A wire with eight sharp bends

A hard-walled strip of width 1 has mitred corners. Its centre line comes from infinity, turns 60° left at A, runs 1, turns 30° left at B, runs 2, turns 75° right at C, runs 1, turns 45° right at D, runs 0.5, turns 30° left at E, runs 1.5, turns 75° right at F, runs 2, turns 120° left at G, runs 2.5, turns 30° right at H, and goes on for ever. Bound the eigenvalues λₙ of −∇² below the continuum's edge π².

Bounds are rounded outwards (lower ones down, upper ones up). Gaps and binding energies come from the printed numbers.

A 60° sector of radius 2 fits into the outer corner at G, out to the inner corner. The first zero of J₃ is below 6.381, so λ₁ ≤ (6.381/2)² ≤ 10.18, too high to show binding.

Let the two leads start 1/4 beyond the first and last inner corners. Cut each lead off. A hard wall at the cut raises the levels. A Robin wall with the coefficient κ = √(t − ε), where t is that lead's threshold, can only lower any level that lies below the energy ε. With ε at the edge, finite elements (Lehmann–Goerisch from below, Ritz from above) bracket the count:

lead kept, in widths | Robin levels ≥ | hard levels ≤ | count | time
0 | 7.875, 9.266, 9.577, 10.04 | 7.885, 9.341, 10.02 | 2 to 3 | 0.6 s
1/2 | 7.878, 9.298, 9.637, 10.01 | 7.882, 9.331, 9.962 | 2 to 3 | 0.6 s
3/2 | 7.879, 9.313, 9.694, 9.969 | 7.881, 9.322, 9.843, 10.17 | 3 | 0.4 s

Putting ε at each level gives the lower bounds below, and trial tails that decay at the rate κ give the upper ones. Binding is the edge minus the upper bound.

n | κ | lower | upper | binding/edge | gap/binding
1 | 1.41 | 7.88010 | 7.88058 | 20.2% | 0.024%
2 | 0.7426 | 9.31782 | 9.31789 | 5.59% | 0.013%
3 | 0.3528 | 9.74494 | 9.74503 | 1.26% | 0.072%

So exactly three levels lie below the edge. By the same method, a lone bend has its lowest level in [9.8597, 9.8599] at 30°, [9.8208, 9.8210] at 45°, [9.7195, 9.7199] at 60°, [9.5159, 9.5166] at 75° and [7.9131, 7.9186] at 120°. So by the upper bounds λ₁ binds 1.02 times as strongly as the sharpest bend alone. The table gives the trial probabilities (uncertified).

n | AB | BC | CD | DE | EF | FG | GH | both ends
1 | <0.1% | <0.1% | <0.1% | <0.1% | 1.8% | 50.3% | 47.7% | 0.2%
2 | 4.5% | 34.1% | 30.3% | 10.1% | 14.4% | 2.7% | 1.0% | 2.9%
3 | 21.9% | 7.4% | 1.8% | 2.4% | 11.2% | 4.4% | 1.6% | 49.3%